Exactly solvable pieces for the spin-2 Heisenberg model on the rhombus-decorated diamond lattice

Spins 2 sit on the infinite diamond lattice with every bond replaced by two paths of two bonds. Its 3D cell has ten sites (A1, A2, B1 to B8), and B7(0,0,−1) is B7 shifted by (0,0,−1) cells. Each cell's 16 bonds are equivalent, with J = 1: A1–B1, A1–B2, A1–B3, A1–B4, A1–B5, A1–B6, A1–B7(0,0,−1), A1–B8(0,1,0), A2–B1, A2–B2, A2–B3(0,−1,0), A2–B4(0,0,1), A2–B5(−1,0,0), A2–B6(−1,0,0), A2–B7, A2–B8.
H = Σ J Sᵢ·Sⱼ counts each bond once, with ħ = 1. Bound the ground-state energy per site, e.

Decimal bounds are rounded outwards (lower ones down, upper ones up). Gaps and percentages come from the printed numbers.

Let c be the mean of ⟨S·S⟩ over the bonds. There are 8/5 bonds per site, so e = (8/5)c. An operator inequality on a small piece, averaged over its symmetry copies, constrains c in any state. Minimizing e under such constraints gives a lower bound. A piece's sites are numbered as listed, and a sum of spins shares its letter with its quantum number.

Single bonds allow −6 ≤ c ≤ 4, so e ≥ −48/5, with the optimum c = −6.

Stars.
(a) On the eight-arm star {A1, B1, B2, B3, B4, B5, B6, B7(0,0,−1), B8(0,1,0)}, K = S₂+…+S₉ and T = S₁+K give S₁·K = (1/2)T(T+1) − (1/2)K(K+1) − 3, with minimum −34 at (K, T) = (16, 14) (next −32 at (15, 13), then −30 at (14, 12)). Its eight bonds give 8c ≥ −34, which the last optimum's −48 violates.
By (a), e = (1/5)(8c) ≥ −34/5, now at c = −17/4.

Complete multipartite pieces.
(b) On the square {A1, A2, B1, B2} (opposite corners first), K = S₁+S₂, L = S₃+S₄ and T = K+L give K·L = (1/2)T(T+1) − (1/2)L(L+1) − (1/2)K(K+1), with minimum −20 at (K, L, T) = (4, 4, 0) (next −19 at (4, 4, 1)). Its four bonds give 4c ≥ −20, which the last optimum's −17 satisfies.
They gain nothing, as c = −17/4 still satisfies the one inequality kept for these pieces.

Trial states give upper bounds.
Put B1, B2, B3, B4, B5, B6, B7 and B8 down and A1 and A2 up in every cell. Then 16 of 16 bonds are antiparallel, so c = −4 and e ≤ −32/5 = −6.4.
On each antiparallel bond, with i up and j down, now apply exp(−2iθ SˣᵢSʸⱼ), and write s = sin θ, u = cos θ. These gates commute, and a partner of spin S shortens a site's mean spin by u^(2S). Summing 2S over a site's partners gives m = 32 (A1, A2) and 8 (B1, B2, B3, B4, B5, B6, B7, B8). With g = uᵐ⁻¹, a gated bond's ⟨S·S⟩ is multiplied by gᵢgⱼ + s(gᵢ + gⱼ):
  c = −4u³⁸ − 4su⁷ − 4su³¹
At s = 0.05, c ≈ −4.20486 and e ≤ −6.7277.

Each row keeps the pieces above it, except in the last column. Gaps run from the exact fractions above to the −6.7277 of the gated state, relative to its magnitude.
pieces added | inequalities kept for these pieces (the strongest for each left side) | e ≥ | gap | e ≥ from these and single bonds
single bonds | 2 | −9.6000 | 43% | −9.6000
stars | 1 | −6.8000 | 1.1% | −6.8000
complete multipartite pieces | 1 | −6.8000 | 1.1% | −8.0000
The last column also rests on:
  for complete multipartite pieces, e = (2/5)(4c) ≥ −8

So −6.8000 ≤ e ≤ −6.7277.